Blume–Emery–Griffiths model on the lattice of corner-sharing octahedra, with J₁, K₁ and D

The infinite lattice of corner-sharing octahedra consists of the integer points (x, y, z) with exactly one odd coordinate, with metric R² = x² + y² + z². Each site has a spin S = 0 or ±1, and H = Σ J SᵢSⱼ + Σ K Sᵢ²Sⱼ² + Σ D Sᵢ², counting each pair once, with couplings labelled by symmetry class.

class | R² | example | pairs per site
1 | 2 | (1,0,0) to (0,1,0) | 4

Bound the ground-state energy per site, E₀, for (J₁, K₁, D) = (4, 1, 1), (−3, 1, 2), (−3, 2, 5) and (2, −1, 2).

With spatial averages Q = ⟨S²⟩, C = ⟨SᵢSⱼ⟩ and X = ⟨Sᵢ²Sⱼ²⟩, the energy per site is E = 4J₁C₁ + 4K₁X₁ + DQ. An inequality that holds in every state of a small cluster can be averaged over all the cluster's symmetry images. That makes it a linear constraint on these moments in any configuration, periodic or not. Below, a, b, c, … are the values on a cluster's sites, in order, and brackets give the classes of their pairs. Each step adds a constraint that the last optimum violates, and minimizes E again. The steps were picked from a wider search, with the final certificate known.

For (4, 1, 1), E = Q + 16C₁ + 4X₁. Term by term, E ≥ −16 at the moments (Q, C₁, X₁) = (0, −1, 0).
On the pair a (1,0,0), b (0,1,0) [in class 1], ab + a²b² ≥ 0 in all 3² states, so L₁ = C₁ + X₁ ≥ 0. It was −1 at the last optimum; now linear programming gives E ≥ −12 at (0, −1, 1).
On the sites of L₁, a² + b² − 2a²b² ≥ 0 in all 3² states, so L₂ = Q − X₁ ≥ 0. It was −1; now E ≥ −11 at (1, −1, 1).
On the equilateral triangle a (1,0,0), b (0,1,0), c (0,0,1) [all pairs in class 1], 2a² + 2b² + 2c² + 3ab + 3ac + 3bc − a²b² − a²c² − b²c² ≥ 0 in all 3³ states, so L₃ = 2Q + 3C₁ − X₁ ≥ 0. It was −2; now E ≥ −5 at (1, −1/2, 1/2).
On the sites of L₁, −a² − b² + a²b² ≥ −1 in all 3² states, so L₄ = 1 − 2Q + X₁ ≥ 0. It was −1/2; now E ≥ −10/3 at (2/3, −1/3, 1/3).
The certificate is E + 10/3 = (9/2)L₁ + (23/6)L₃ + (10/3)L₄, in which no term is negative. From above, a search of periodic cells suggests S = −1 at (0,1,0); S = +1 at (1,0,0); otherwise S = 0, with periods (2,0,0), (0,2,0), (0,0,2) (3-site cell). Per cell SᵢSⱼ sums to −4 over 12 pairs, which matches the optimum, so E₀ = −10/3.
Relative to the ordering energy (a uniformly random configuration’s energy minus this one’s), 22/9 + 10/3 = 52/9, the gap went 219%, 150%, 133%, 29%, 0, and dropping one constraint reopens it to 26% (L₁), 133% (L₃) or 29% (L₄). For general couplings the multipliers are (8K₁ + D)/2 on L₁, (8J₁ − 8K₁ − D)/6 on L₃ and (4J₁ − 4K₁ − 2D)/3 on L₄. Varying K₁ alone, the proof holds for −1/8 ≤ K₁ ≤ 7/2. Below −1/8 the structure is beaten by S = +1 where x ≡ 1 mod 2; otherwise S = −1 (3-site cell), with moments (1, −1/3, 1). Above 7/2 it is beaten by S = 0 everywhere, with moments (0, 0, 0).

For (−3, 1, 2), E = 2Q − 12C₁ + 4X₁. With L₁ to L₄, E ≥ −12 at (0, 1, 0).
On the sites of L₁, the integer N = a−b has ⟨N⟩ = 0 and ⟨N²⟩ = 2Q − 2C₁, so N(N−1) ≥ 0 gives L₅ = Q − C₁ ≥ 0. It was −1; now E ≥ −6 at (1, 1, 1).
The certificate is E + 6 = 4L₄ + 10L₅ + 2(1 − C₁). Take S = −1 everywhere. Per cell SᵢSⱼ sums to 12 over 12 pairs, which matches the optimum, so E₀ = −6.
Relative to the ordering energy, 28/9 + 6 = 82/9, the gap went 66%, 0, and dropping one constraint reopens it to 44% (L₄) or 66% (L₅). For general couplings the multipliers are 4K₁ on L₄, 8K₁ + D on L₅ and −4J₁ − 8K₁ − D on (1 − C₁). Varying K₁ alone, the proof holds for 0 ≤ K₁ ≤ 5/4.

For (−3, 2, 5), E = 5Q − 12C₁ + 8X₁. With L₁ to L₅, E ≥ −7/2 at (1/2, 1/2, 0).
On the sites of L₁, −ab + a²b² ≥ 0 in all 3² states, so L₆ = −C₁ + X₁ ≥ 0. It was −1/2; now E ≥ 0 at (0, 0, 0).
The certificate is E = 5L₅ + 7L₆ + X₁. Take S = 0 everywhere. Per cell SᵢSⱼ sums to 0 over 12 pairs, which matches the optimum, so E₀ = 0.
Relative to the ordering energy, 62/9, the gap went 51%, 0, and dropping one constraint reopens it to 51% (L₆). Dropping just L₅ costs nothing. As Q = L₅ − L₆ + X₁, and Q ≥ 0 always, any configuration within ε of E₀ has 0 ≤ Q ≤ ε.

For (2, −1, 2), E = 2Q + 8C₁ − 4X₁. With L₁ to L₆, E ≥ −14/3 at (1, −1/3, 1).
The certificate is E + 14/3 = (8/3)L₃ + (10/3)(1 − Q) + (4/3)(1 − X₁). Take S = +1 where x ≡ 1 mod 2; otherwise S = −1 (3-site cell). Per cell SᵢSⱼ sums to −4 over 12 pairs, which matches the optimum, so E₀ = −14/3.
Relative to the ordering energy, −4/9 + 14/3 = 38/9, dropping one constraint reopens the gap to 126% (L₃). In this structure (0,0,1) and its periodic copies can each change at no cost, and no two share a term, so the residual entropy is at least (1/3) ln 2 per site.

The searches whose results were kept took 0.3 s.